The magnetization curve of a spin-½ Heisenberg strip with three sites, two triangles and two squares per cell

Each cell n ∈ ℤ has spins aₙ, bₙ and cₙ of length ½ (ħ = 1), and

H = H₀ − h Sᶻ_total, with H₀ = Σₙ [aₙ·bₙ + 2 (aₙ·cₙ + cₙ·bₙ₊₁) + aₙ·aₙ₊₁ + bₙ·bₙ₊₁ + bₙ·aₙ₊₁].

Bound M, the ground state's Sᶻ per cell, for h ≥ 0.

Bounds on energies, M and h are rounded outwards (lower ones down, upper ones up). Widths come from the printed bounds.

Let e(h) be the ground-state energy per cell. At h = 3.2, the translates of

K = 0.5 a₁·b₁ + 0.5 a₂·b₂ + 2 a₁·c₁ + 2 c₁·b₂ + a₁·a₂ + b₁·b₂ + b₁·a₂ − 2.2 aᶻ₁ − aᶻ₂ − bᶻ₁ − 2.2 bᶻ₂ − 3.2 cᶻ₁

add up to H. The lowest sectors of K begin at −2.519 for total Sᶻ = −½ (10 states), −3.784 for ½ (10), −3.749 for 3/2 (5) and −2.8 for 5/2 (1). So e(3.2) ≥ −3.784.

Below, L ≤ e comes in the same way from clusters of up to ten spins, with the best added operator that cancels between translates. These are separate certificates, which are not printed, and L(3.2) = −3.567 improves on the bound from K. A matrix-product state with ⟨H₀⟩ ≤ ε and magnetization m (both rounded safely) gives e ≤ U = ε − hm, rounded up. Reversing all spins shows that M ≥ 0 for h > 0. A ground state at h is a trial state at h′, so (h′ − h)M ≤ U(h) − L(h′), and the best h′ on each side gives the last column. A cluster certificate proves M = 1.5 for h > 4.801.

h | ε | m | U | L | proved M
0 | −2.6002 | 0 | −2.6002 | −2.634 | within ±0.11
0.4 | −2.5876 | 0.0625 | −2.6126 | −2.65 | 0 to 0.17
0.8 | −2.5546 | 0.1179 | −2.6489 | −2.687 | 0.01 to 0.22
1.2 | −2.5068 | 0.1666 | −2.7067 | −2.742 | 0.07 to 0.28
1.6 | −2.387 | 0.25 | −2.787 | −2.817 | 0.12 to 0.41
2 | −1.9262 | 0.5 | −2.9262 | −2.951 | 0.27 to 0.53
2.4 | −1.9262 | 0.5 | −3.1262 | −3.148 | 0.43 to 0.56
2.8 | −1.9262 | 0.5 | −3.3262 | −3.348 | 0.46 to 0.61
3.2 | −1.2792 | 0.7081 | −3.5451 | −3.567 | 0.49 to 0.85
3.6 | −0.6773 | 0.8855 | −3.8651 | −3.885 | 0.74 to 1.03
4 | −0.0922 | 1.0398 | −4.2514 | −4.274 | 0.91 to 1.17
4.4 | 0.4396 | 1.1666 | −4.6934 | −4.719 | 1.04 to 1.27
4.8 | 2.00001 | 1.5 | −5.19999 | −5.20001 | 1.20 to 1.5
5.2 | 2 | 1.5 | −5.8 | −5.8 | 1.5

The trial states stay at m ≈ 1/2 (1/3 of saturation) from h = 2 to 2.8, but with U − L up to 0.0248 there, M is held only loosely. The trial state at h = 2 has, averaged over n, ⟨aᶻₙ⟩ = 0.196, ⟨bᶻₙ⟩ = 0.196, ⟨cᶻₙ⟩ = 0.108, ⟨aₙ·bₙ⟩ = −0.097, ⟨aₙ·cₙ⟩ = −0.401, ⟨cₙ·bₙ₊₁⟩ = −0.401, ⟨aₙ·aₙ₊₁⟩ = −0.128, ⟨bₙ·bₙ₊₁⟩ = −0.128 and ⟨bₙ·aₙ₊₁⟩ = 0.030.

At h = 2.4, the rows 2 and 3.2 give (−2.951 + 3.1262)/0.4 ≤ M ≤ (−3.1262 + 3.567)/0.8. That interval depends on the cluster (a run of sites in the order a₁, b₁, c₁, a₂, …) as follows. The row a₁…b₂ beats the −3.784 of K on the same cluster, because K has only simple weights and no other added operator.

best of up to three clusters of each length, by the sum of both L | L(2) | L(3.2) | M(2.4) | width, as a part of saturation | time
a₁…b₂ | −3.318 | −3.764 | 0 to 0.80 | 53% | 0.09 s
a₁…c₂ | −3.186 | −3.71 | 0 to 0.73 | 49% | 0.2 s
a₁…a₃ | −3.057 | −3.651 | 0.17 to 0.66 | 33% | 0.2 s
a₁…b₃ | −2.989 | −3.601 | 0.34 to 0.60 | 17% | 0.4 s
a₁…c₃ | −2.962 | −3.579 | 0.41 to 0.57 | 11% | 2 s
first table (up to 10 spins) | −2.951 | −3.567 | 0.43 to 0.56 | 8.7% | 14 s

The rounded table can't prove an exactly flat plateau, but it limits how wide one can be. A state of magnetization M has ⟨H₀⟩ ≥ L + hM for every row of the first table. To be a ground state it must lie at or below every trial energy, which is possible only between the fields listed here for chosen values of M.

M | ⟨H₀⟩ ≥ | lowest h | highest h
0 | −2.634 | 0 | (−2.5546 + 2.634)/0.1179 ≤ 0.68
1/2 | −1.948 | (−1.948 + 2.387)/(0.5 − 0.25) ≥ 1.75 | (−1.2792 + 1.948)/(0.7081 − 0.5) ≤ 3.22
1 | −0.274 | (−0.274 + 0.6773)/(1 − 0.8855) ≥ 3.52 | (0.4396 + 0.274)/(1.1666 − 1) ≤ 4.29